Testing a 2-RDM bound against second-order perturbation theory: 6 electrons in 6 orbitals of the molecule N=C=C=O with its N–C2–C3–O dihedral at 180°

The molecule C₂HNO (SMILES N=C=C=O, with its heavy atoms numbered from the left), with its N–C2–C3–O dihedral at 180°. Bond lengths in Å: N–C2 1.24; C2–C3 1.30; C3–O 1.17. We keep 6 electrons in 6 localized RHF/6-31G orbitals, and freeze the other 22. Filled in the mean field: 1 = π(C3–O), 2 = π(N–C2), 3 = π(C2–C3). Empty: 4 = π*(C3–O), 5 = π*(N–C2), 6 = π*(C2–C3).

H = Σ h_pq E_pq + ½ Σ (pq|rs)(E_pq E_rs − δ_qr E_ps), where E_pq = a_p†a_q + b_p†b_q, and a and b annihilate up and down electrons. Our bounds are for this finite model, defined by these rounded integrals, with h_pq = h_qp, (pq|rs) = (qp|rs) = (rs|pq) and all others zero. Repulsion integrals under 8 were replaced by their mean field. All energies are in millihartree.
h11 = −2216, h22 = −2111, h33 = −2285, h44 = −1947, h55 = −1815, h66 = −1973, h12 = −97, h14 = −116, h15 = −5, h24 = −35, h25 = 210, h36 = −2, h45 = 46
(11|11) = 589, (11|22) = 210, (11|33) = 310, (11|44) = 525, (11|55) = 218, (11|66) = 376, (22|22) = 483, (22|33) = 356, (22|44) = 262, (22|55) = 504, (22|66) = 341, (33|33) = 491, (33|44) = 385, (33|55) = 384, (33|66) = 463, (44|44) = 561, (44|55) = 271, (44|66) = 435, (55|55) = 549, (55|66) = 366, (66|66) = 480
(12|12) = 8, (14|14) = 157, (15|15) = 10, (16|16) = 8, (23|23) = 12, (24|24) = 23, (25|25) = 155, (34|34) = 14, (35|35) = 16, (36|36) = 138, (45|45) = 11, (46|46) = 16, (56|56) = 10
(11|12) = 13, (11|14) = −103, (11|15) = 45, (11|24) = 50, (11|25) = −36, (11|36) = −81, (22|12) = −13, (22|14) = 47, (22|15) = −31, (22|24) = −46, (22|25) = 26, (22|36) = 70, (22|45) = 8, (33|12) = 21, (33|14) = 72, (33|25) = −88, (33|36) = 23, (33|45) = 29, (44|12) = 28, (44|15) = 33, (44|24) = 56, (44|25) = −52, (44|36) = −94, (44|45) = 12, (55|12) = −12, (55|14) = 47, (55|15) = −34, (55|24) = −50, (55|25) = 16, (55|36) = 86, (55|45) = 13, (66|12) = 19, (66|14) = 46, (66|15) = 8, (66|24) = 16, (66|25) = −66, (66|36) = −18, (66|45) = 25
(12|14) = 19, (12|24) = 10, (12|25) = −23, (12|36) = −12, (13|34) = 8, (14|15) = −16, (14|25) = −9, (14|36) = −18, (14|45) = 19, (15|24) = 11, (15|25) = −13, (15|36) = −17, (23|35) = −12, (23|56) = −9, (24|25) = −13, (24|36) = −38, (25|36) = −28, (25|45) = −31, (26|35) = −8, (34|46) = −11, (35|56) = 10, (36|45) = 8

To see why a bound on the energy E of the lowest singlet is loose, we weaken the correlation. Let F = Σ ε_p n_p, where ε is the diagonal of the Fock matrix, and replace H by F + λ(H − F). Does the bound get the energy right to second order in λ, and which conditions make it do so? The variational 2-RDM (two-electron reduced density matrix) lower bound, or bootstrap, is a semidefinite program. Its unknowns are the one- and two-body moments (expectation values), and it minimizes ⟨H⟩ under conditions that the true state meets. The moments that it finds, the minimizer, need not be those of any state. They can be taken real, and averaged over spin rotations and the changes of orbitals' signs that leave H unchanged. We start with the sum rules ⟨N⟩ = 6, ⟨E_pq N⟩ = 6⟨E_pq⟩ and ⟨S²⟩ = 0, and with ⟨O†O⟩ ≥ 0 for every O that removes two electrons (the P condition), adds two (Q) or moves one (G). At each step we try further conditions, shortlist them by their results, and from that list keep the cheapest that gains at least two thirds as much as the best, as λ → 0 when we aim at weak coupling and otherwise at λ = 1.

For orbital 1, say, α1 = a1†a1, β1 = b1†b1, α1′ = 1 − α1, n1 = E11, m1 = 2 − n1, S1 is its spin, and z1, s1 and d1 project on zero, single and double occupation. A configuration lists the number of electrons in each orbital. The upper bound comes from a trial state, here the lowest singlet eigenvector, at −8291.209. Its main configurations, with their weights rounded down, are 222000 88.8%, 202020 3.6%, 022200 2.6%, 220002 2.1%, 202110 0.44%, 211101 0.33%. Numbers are computed in floating point unless they are called proved. Proved bounds are rounded outwards. Unproved energies and gains can be off by 1 in their last digit, as we round them so that they add up. Working uses the printed numbers, an expectation value given without working uses the unrounded moments, and a 0 may be a small number rounded.

The ε_p = h_pp + Σ_i [2(pp|ii) − (pi|pi)], summed over filled i, are −595, −516, −474, 203, 216 and 241. The mean-field determinant has ⟨H⟩ = −8197.
Second-order perturbation theory lowers the energy by λ² times the sum over excitations of a squared matrix element divided by the rise in F. That is 155²/1464 ≈ 16.41 for 22→55, 157²/1596 ≈ 15.44 for 11→44, 138²/1430 ≈ 13.32 for 33→66, 4·38²/1434 ≈ 4.03 for 23→46, 4(28² − (−28)·(−8) + 8²)/1447 ≈ 1.72 for 23→56, 4·18²/1513 ≈ 0.86 for 13→46, 4(9² − (−9)·11 + 11²)/1530 ≈ 0.79 for 12→45, 4·17²/1526 ≈ 0.76 for 13→56 and 1.58 for the rest, which add up to 54.91.

At λ = 1, ½ and ¼, the lowest singlet's energy less the determinant's, divided by λ², is −94.209, −68.284 and −60.687. The gaps that P, Q and G leave, divided by λ², are 9.592, 6.794 and 6.106. Their limit as λ → 0 comes from another semidefinite program, for the first- and second-order changes in the moments, and is 5.517. It isn't zero, so P, Q and G get even the second-order energy wrong.

Step 1. We aim at weak coupling, and look at λ = ¼, with the lowest eigenvector there as the trial state. We show a few of the moments, rounded, in units of 10⁻⁵. We mostly pick ones that differ a lot from the trial state's, or that a test below depends on.
moment | meaning | trial state | minimizer
z1 | π(C3–O) empty | 78 | 89
z3 | π(C2–C3) empty | 72 | 79
m1m3 | holes in π(C3–O) times holes in π(C2–C3) | 7 | 269
m1n6 | holes in π(C3–O) times electrons in π*(C2–C3) | 8 | 264
S1·S4 | spin correlation of π(C3–O) and π*(C3–O) | −4 | −5
S3·S6 | spin correlation of π(C2–C3) and π*(C2–C3) | −23 | −45
E42E63 | electrons from π(N–C2) to π*(C3–O) and from π(C2–C3) to π*(C2–C3) | 2692 | 4110
Against the trial state, the minimizer changes the terms of H that move no electrons by +0.37. Among the others, it saves most on moving two electrons from π(N–C2) and π(C2–C3) to π*(C3–O) and π*(C2–C3) (−0.27), then a pair from π(C3–O) to π*(C3–O) (−0.13), then a pair from π(N–C2) to π*(N–C2) (−0.10).
With K = n4 + n5 + n6 electrons excited, ⟨K(K − 1)⟩/⟨K⟩ would be 1 for double excitations alone. It is 1.00 in the trial state and 2.85 in the minimizer, whose excitations come in larger bunches.

To leading order, a double excitation's probability is the square of its amplitude, the moment that moves two electrons from given filled to given empty spin orbitals. So the sum of those squares, divided by half the number of excited electrons, should be at most 1 to that order. It is 0.998 in the trial state and 1.155 in the minimizer, which gets more amplitude than it pays for in excited electrons.

To find the numbered tests, we scan thousands of simple inequalities at the minimizer, and pick a few that it breaks, favouring short ones with a large estimated gain.

(1) An odd number of electrons in π*(C2–C3) leaves a net spin. With Y = n6 − 1 and T = 2 S3 + S6, Y + 2Tz is odd, so its square is at least 1, and averaging over rotations gives 3Y² + 4T² ≥ 3.
⟨Y²⟩ = ⟨1 − n6 + 2 d6⟩ = 100000 − 212 + 2(74) = 99936
⟨T²⟩ = ⟨3 s3 + ¾ s6 + 4 S3·S6⟩ = 3(56) + ¾(65) + 4(−45) ≈ 37
⟨3Y² + 4T² − 3⟩ = 3(99936) + 4(37) − 300000 = −44, which is impossible. The trial state gives 14.7.

(2) The spin of π(C3–O) can't pair fully with π*(C3–O) and π*(N–C2) at once. They have spin j ≤ 1, and its product with a spin ½ is at least −(j + 1)/2. So S1·(S4 + S5) ≥ −s1.
⟨s1 + S1·S4 + S1·S5⟩ = −3, which is impossible. The trial state gives 3.2. Mixing in 3/6.2 ≈ 48% of the trial state would repair it, so alone it can close at most that much of the gap.

Erdahl's T1 condition is ⟨O†O + OO†⟩ ≥ 0 for any sum O of products of three annihilators. The three-body terms cancel. T2 is like T1, but for products of a creator followed by two annihilators. T2′ extends T2 by letting each of its two squares add its own single annihilators, on any of the same orbitals, to O. Braces limit O to some orbitals. Three sets in braces give the orbitals for each of O's three factors. Doublet or quartet limits O to that spin. We can ask that a few orbitals have a positive reduced density matrix, with only the electron numbers and spins that the other orbitals can complete. Its higher moments are new unknowns, shared with any other condition on those orbitals.
A condition's cost is its number of Lagrange multipliers: one for an equation or inequality, and r(r + 1)/2 for each spin block with r rows, which makes 2034 for P, Q and G.
Several candidates are chosen in advance, with each factor on all the filled or all the empty orbitals. They include two blocks of T2′ that we already expect, together, to get the second order right. To search for good orbitals for another condition, we estimate the gains of many choices at the λ that we look at, solve with up to three of the most promising, and list the best at that λ. Other candidates may just take the orbitals of a numbered test. In all we solve with 18 conditions, and list 13.
condition | cost | gap/λ² at 1 | at ½ | at ¼ | as λ → 0
(2) alone | 1 | 9.592 | 6.778 | 6.048 | 5.433
(1) for every choice of orbitals | 30 | 9.592 | 6.707 | 6.011 | 5.393
T1 on {1,2,4,5} | 220 | 6.993 | 3.503 | 2.790 | 2.352
density matrices of {1,2,4}, {1,4,5} and {2,4,5} | 315 | 7.778 | 3.366 | 2.143 | 1.286
T2′ on {4,5}†{1,2}{4,5} | 336 | 9.467 | 6.045 | 5.260 | 4.643
doublet T2 on {1,2,4,5}†{4}{1,2,4,5} | 406 | 9.441 | 5.642 | 4.714 | 4.041
T1 on {1,2,3}{4,5,6}{4,5,6} | 423 | 7.926 | 4.346 | 3.579 | 3.169
T2 on {1,2,3}†{4,5,6}{4,5,6} | 423 | 9.592 | 6.794 | 6.106 | 5.517
T2′ on {1,2,3}†{4,5,6}{4,5,6} | 825 | 7.926 | 2.589 | 1.104 | 0.021
T2′ on {4,5,6}†{1,2,3}{1,2,3} | 825 | 7.425 | 2.321 | 1.072 | 0.273
T2′ on {1,2,3}†{4,5,6}{4,5,6} plus T2′ on {4,5,6}†{1,2,3}{1,2,3} | 1650 | 7.153 | 2.200 | 0.942 | 0.000
T2 on {1,2,3}†{1,2,3}{4,5,6} | 1863 | 8.331 | 3.922 | 3.077 | 2.654
doublet T1 | 2485 | 2.551 | 1.104 | 0.826 | 0.728
The cheapest that gets the second order right, to these digits, is T2′ on {1,2,3}†{4,5,6}{4,5,6} plus T2′ on {4,5,6}†{1,2,3}{1,2,3}. We keep the density matrices of {1,2,4}, {1,4,5} and {2,4,5}.

Step 2. We aim at weak coupling, and look at λ = ¼, with the lowest eigenvector there as the trial state.
moment | meaning | trial state | minimizer
z3 | π(C2–C3) empty | 72 | 80
m1m3 | holes in π(C3–O) times holes in π(C2–C3) | 7 | 222
m1n6 | holes in π(C3–O) times electrons in π*(C2–C3) | 8 | 222
E23E65 | electrons from π(C2–C3) to π(N–C2) and from π*(N–C2) to π*(C2–C3) | 67 | 151
E62E53 | electrons from π(N–C2) to π*(C2–C3) and from π(C2–C3) to π*(N–C2) | −293 | 1065
⟨K(K − 1)⟩/⟨K⟩ is 2.03, against 1.00 in the trial state.

The ratio of squared amplitudes to excited pairs is now 1.067.

(3) This tests the amplitude for moving two electrons from π(C2–C3) and π*(N–C2) to π(N–C2) and π*(C2–C3) with the T2 operators u = b3†a3a6 and v = b2†a3a5, writing (u,v) for ⟨u†v + vu†⟩.
(u,u) = ⟨α3β3′α6 + α3′β3α6′⟩ = ⟨½ m3 − z3 + ⅔ S3·S6⟩ = ½(189) − 80 + ⅔(−23) ≈ −0.8, which is already impossible
(v,v) = ⟨β2′α3α5 + β2α3′α5′⟩ = ⟨½ m3 − ¼ m2m3 + ¼ m2n5 − ¼ m3n5 + ⅓ S2·S3 + ⅓ S2·S5 + ⅓ S3·S5⟩ = ½(189) − ¼(89) + ¼(405) − ¼(145) + ⅓(−2) + ⅓(−4) + ⅓(12) ≈ 139
(u,v) = ⟨−a6†b2†b3a5⟩ = ⟨−⅓ E23E65 − ⅙ E63E25⟩ = −⅓(151) − ⅙(−78) ≈ −37
For O = 6u + v, (O,O) = 36(−0.8) + 139 + 12(−37) ≈ −334, which is impossible. The trial state gives 74.

(4) This tests the amplitude for moving two electrons from π(C2–C3) and π*(N–C2) to π(N–C2) and π*(C2–C3) with the T2 operators u = E32a1, v = E62a5 and w = E65a1.
(u,u) = ⟨m3 + ½ m1m2 − ½ m1m3 − ½ m2m3 − 2 S2·S3⟩ = 189 + ½(24) − ½(222) − ½(89) − 2(−2) = 49.5
(v,v) = ⟨n5 − ½ m2n5 + ½ m2n6 − ½ n5n6 − 2 S2·S6⟩ = 215 − ½(405) + ½(86) − ½(143) − 2(1) = −18, which is already impossible
(w,w) = ⟨n5 − ½ m1n5 + ½ m1n6 − ½ n5n6 − 2 S5·S6⟩ = 215 − ½(35) + ½(222) − ½(143) − 2(−14) = 265
(u,v) = ⟨−½ E63E15⟩ = −½(−43) = 21.5
(u,w) = ⟨E23E65⟩ = 151
(v,w) = ⟨½ E51E25 − ½ E61E26⟩ = ½(−10) − ½(−19) = 4.5
For O = 2u − 2v − w, (O,O) = 4(49.5) + 4(−18) + 265 − 8(21.5) − 4(151) + 4(4.5) = −367, which is impossible. The trial state gives 504.

We solve with 16 conditions, and list 10.
condition | cost | gap/λ² at 1 | at ½ | at ¼ | as λ → 0
(3) with any coefficients | 3 | 7.290 | 2.704 | 1.543 | 0.785
T2 on {3,6}†{1,5}{2,5} | 126 | 6.995 | 2.793 | 1.814 | 1.219
quartet T2 on {2,3,5,6} | 300 | 6.335 | 2.165 | 1.187 | 0.583
density matrices of {1,3,4}, {1,3,6} and {2,5,6} | 315 | 6.740 | 2.452 | 1.475 | 0.933
T1 on {1,2,3}{4,5,6}{4,5,6} | 423 | 5.908 | 1.522 | 0.792 | 0.482
T1 on {1,2,3}{1,2,3}{4,5,6} | 423 | 5.585 | 1.719 | 0.888 | 0.519
T2 on {3,6}†{2,5}{1,2,3,6} | 570 | 6.109 | 2.231 | 1.321 | 0.741
T2′ on {3,6}†{2,5}{1,2,4,5} | 721 | 5.936 | 2.098 | 1.223 | 0.757
T2′ on {1,2,3}†{4,5,6}{4,5,6} plus T2′ on {4,5,6}†{1,2,3}{1,2,3} | 1650 | 5.994 | 1.660 | 0.640 | 0.000
T2 on {4,5,6}†{1,2,3}{4,5,6} | 1863 | 5.887 | 1.441 | 0.636 | 0.319
The cheapest that gets the second order right, to these digits, is T2′ on {1,2,3}†{4,5,6}{4,5,6} plus T2′ on {4,5,6}†{1,2,3}{1,2,3}. We keep T2′ on {1,2,3}†{4,5,6}{4,5,6} plus T2′ on {4,5,6}†{1,2,3}{1,2,3}.

Step 3. We aim at full strength, and look at λ = 1. The unit is now 10⁻⁴.
moment | meaning | trial state | minimizer
m1m3 | holes in π(C3–O) times holes in π(C2–C3) | 54 | 913
m1n6 | holes in π(C3–O) times electrons in π*(C2–C3) | 55 | 927
m2m3 | holes in π(N–C2) times holes in π(C2–C3) | 112 | 435
n5n6 | electrons in π*(N–C2) times electrons in π*(C2–C3) | 79 | 566
E62E43 | electrons from π(N–C2) to π*(C2–C3) and from π(C2–C3) to π*(C3–O) | −658 | −998
Against the trial state, the minimizer changes the terms of H that move no electrons by +9.44. Among the others, it saves most on moving two electrons from π(N–C2) and π(C2–C3) to π*(C3–O) and π*(C2–C3) (−2.14), then a pair from π(C2–C3) to π*(C2–C3) (−1.98), then an electron from π(C2–C3) to π*(C2–C3) (−1.85).
⟨K(K − 1)⟩/⟨K⟩ is 2.07, against 1.11 in the trial state.

(5) This tests the amplitude for moving an electron from π(N–C2) to π*(N–C2) with the T2 operators u = E23a6, v = E53a6 and w = E56a6.
(u,u) = ⟨m3 − ½ m2m3 + ½ m2n6 − ½ m3n6 − 2 S2·S3⟩ = 667 − ½(435) + ½(417) − ½(1210) − 2(0) = 53
(v,v) = ⟨n6 + ½ m3n5 − ½ m3n6 − ½ n5n6 − 2 S3·S5⟩ = 649 + ½(587) − ½(1210) − ½(566) − 2(15) = 24.5
(w,w) = ⟨½ n5 + d6 − ½ n5n6⟩ = ½(1066) + 278 − ½(566) = 528
(u,v) = ⟨−½ E52n6 + E53E32⟩ = −½(−44) + 88 = 110
(u,w) = ⟨½ E23E65⟩ = ½(422) = 211
(v,w) = ⟨½ E63n6 + ½ E53E65⟩ = ½(33) + ½(−63) = −15
For O = 2u − 2v − w, (O,O) = 4(53) + 4(24.5) + 528 − 8(110) − 4(211) + 4(−15) = −946, which is impossible. The trial state gives 583. So alone it can close at most 946/1529 ≈ 62% of the gap.

(6) This tests the amplitude for moving two electrons from π(C2–C3) and π*(N–C2) to π(N–C2) and π*(C2–C3) with the T2 operators u = a2†a3a6 and v = b5†a6b6.
(u,u) = ⟨α2′α3α6 + α2α3′α6′⟩ = ⟨½ m3 − ¼ m2m3 + ¼ m2n6 − ¼ m3n6 − ⅓ S2·S3 − ⅓ S2·S6 + ⅓ S3·S6⟩ = ½(667) − ¼(435) + ¼(417) − ¼(1210) − ⅓(0) − ⅓(−11) + ⅓(−66) ≈ 8.2
(v,v) = ⟨β5′α6β6 + β5α6′β6′⟩ = ⟨½ n5 + d6 − ½ n5n6⟩ = ½(1066) + 278 − ½(566) = 528
(u,v) = ⟨−a2†b6†b5a3⟩ = ⟨−⅓ E23E65 − ⅙ E63E25⟩ = −⅓(422) − ⅙(−104) ≈ −123
For O = 5u + v, (O,O) = 25(8.2) + 528 + 10(−123) = −497, which is impossible. The trial state gives 243. So alone it can close at most 497/740 ≈ 67% of the gap.

We solve with 14 conditions, and list 8.
condition | cost | gap/λ² at 1 | at ½ | at ¼ | as λ → 0
(5) alone | 1 | 5.807 | 1.637 | 0.636 | 0.000
(6) alone | 1 | 5.805 | 1.650 | 0.640 | 0.000
T1 on {1,2,3}{1,2,3}{4,5,6} | 423 | 4.978 | 1.176 | 0.412 | 0.000
T2′ on {1,3,4} | 606 | 5.576 | 1.392 | 0.514 | 0.000
T1 on {1,2,3,5,6} | 875 | 4.385 | 1.161 | 0.420 | 0.000
quartet T2 on {1,2,3,4,6}†{1,3,5,6}{2,3,5,6} | 1275 | 4.288 | 0.973 | 0.349 | 0.000
T2 on {4,5,6}†{1,2,3}{4,5,6} | 1863 | 5.223 | 1.102 | 0.367 | 0.000
T2 on {1,2,3}†{1,2,3}{4,5,6} | 1863 | 5.271 | 1.149 | 0.396 | 0.000
We keep T1 on {1,2,3,5,6}.

Step 4. We aim at full strength, and look at λ = 1.
moment | meaning | trial state | minimizer
m1m3 | holes in π(C3–O) times holes in π(C2–C3) | 54 | 655
m1n6 | holes in π(C3–O) times electrons in π*(C2–C3) | 55 | 654
m3n6 | holes in π(C2–C3) times electrons in π*(C2–C3) | 1031 | 1132
n4n6 | electrons in π*(C3–O) times electrons in π*(C2–C3) | 87 | 610
E42E63 | electrons from π(N–C2) to π*(C3–O) and from π(C2–C3) to π*(C2–C3) | 1104 | 1294
Against the trial state, the minimizer changes the terms of H that move no electrons by +7.77. Among the others, it saves most on moving two electrons from π(N–C2) and π(C2–C3) to π*(C3–O) and π*(C2–C3) (−1.44), then an electron from π*(C3–O) to π*(N–C2) (−1.36), then a pair from π(C2–C3) to π*(C2–C3) (−1.34).
⟨K(K − 1)⟩/⟨K⟩ is 1.69, against 1.11 in the trial state.

(7) This tests the amplitude for moving an electron from π(C3–O) to π*(C3–O) with the T2 operators u = a4†a3a6, v = b1†a3b6 and w = b6†b4a6.
(u,u) = ⟨α3α4′α6 + α3′α4α6′⟩ = ⟨½ n6 + ¼ m3n4 − ¼ m3n6 − ¼ n4n6 − ⅓ S3·S4 + ⅓ S3·S6 − ⅓ S4·S6⟩ = ½(612) + ¼(648) − ¼(1132) − ¼(610) − ⅓(9) + ⅓(−60) − ⅓(3) = 8.5
(v,v) = ⟨β1′α3β6 + β1α3′β6′⟩ = ⟨½ m3 − ¼ m1m3 + ¼ m1n6 − ¼ m3n6 + ⅓ S1·S3 − ⅓ S1·S6 − ⅓ S3·S6⟩ = ½(640) − ¼(655) + ¼(654) − ¼(1132) + ⅓(0) − ⅓(1) − ⅓(−60) ≈ 56
(w,w) = ⟨β4α6β6′ + β4′α6′β6⟩ = ⟨½ n6 − d6 − ⅔ S4·S6⟩ = ½(612) − 255 − ⅔(3) = 49
(u,v) = ⟨a4†b6†b1a6⟩ = ⟨⅙ E41n6 + ⅓ E61E46⟩ = ⅙(105) + ⅓(18) = 23.5
(u,w) = ⟨a4†b4†b6a3⟩ = ⟨½ E43E46⟩ = ½(47) = 23.5
(v,w) = 0
For O = 3u − v − w, (O,O) = 9(8.5) + 56 + 49 − 6(23.5) − 6(23.5) + 2(0) = −100.5, which is impossible. The trial state gives 111.

We solve with 9 conditions, and list 6.
condition | cost | gap/λ² at 1 | at ½ | at ¼ | as λ → 0
(7) with any coefficients | 6 | 4.351 | 1.153 | 0.418 | 0.000
T1 on {1,2,3}{4,5,6}{4,5,6} | 423 | 4.341 | 0.988 | 0.354 | 0.000
T1 on {1,2,4,5,6} | 875 | 3.579 | 0.871 | 0.318 | 0.000
doublet T1 on {1,2,5}{1,2,4,6}{1,2,3,4,5} | 1540 | 2.741 | 0.701 | 0.254 | 0.000
quartet T2 on {1,2,4,5}†{1,3,4,5,6}{2,3,4,5,6} | 1830 | 3.426 | 0.715 | 0.242 | 0.000
T2 on {4,5,6}†{1,2,3}{4,5,6} | 1863 | 4.281 | 0.975 | 0.338 | 0.000
We keep doublet T1 on {1,2,5}{1,2,4,6}{1,2,3,4,5}.

At λ = 1 the gap is now 2.741, and the error in the second-order energy has gone from 5.517 to 0.000. Leaving out each addition in turn would lose 0.040, 0.306, 0.420 and 1.644 at λ = 1. For comparison, P, Q and G would leave 2.550 with all of T1 at a cost of 2695, or 0.344 with all of T2′ at a cost of 30201.

For the conditions that we kept, the Lagrange multipliers write H as a constant plus terms with nonnegative expectation values (a sum-of-squares certificate, too long to print). Rounding them and the trial state, checking in exact arithmetic and rounding the result outwards proves −8293.950 ≤ E ≤ −8291.208.
Evaluating the certificate in the trial state shows where the remaining gap is, rounded so as to add up: 0.178 in P, 0.167 in Q, 0.890 in G, 0.116 in the density matrices of {1,2,4}, {1,4,5} and {2,4,5}, 0.345 in T2′ on {1,2,3}†{4,5,6}{4,5,6} plus T2′ on {4,5,6}†{1,2,3}{1,2,3}, 0.160 in T1 on {1,2,3,5,6} and 0.885 in doublet T1 on {1,2,5}{1,2,4,6}{1,2,3,4,5}.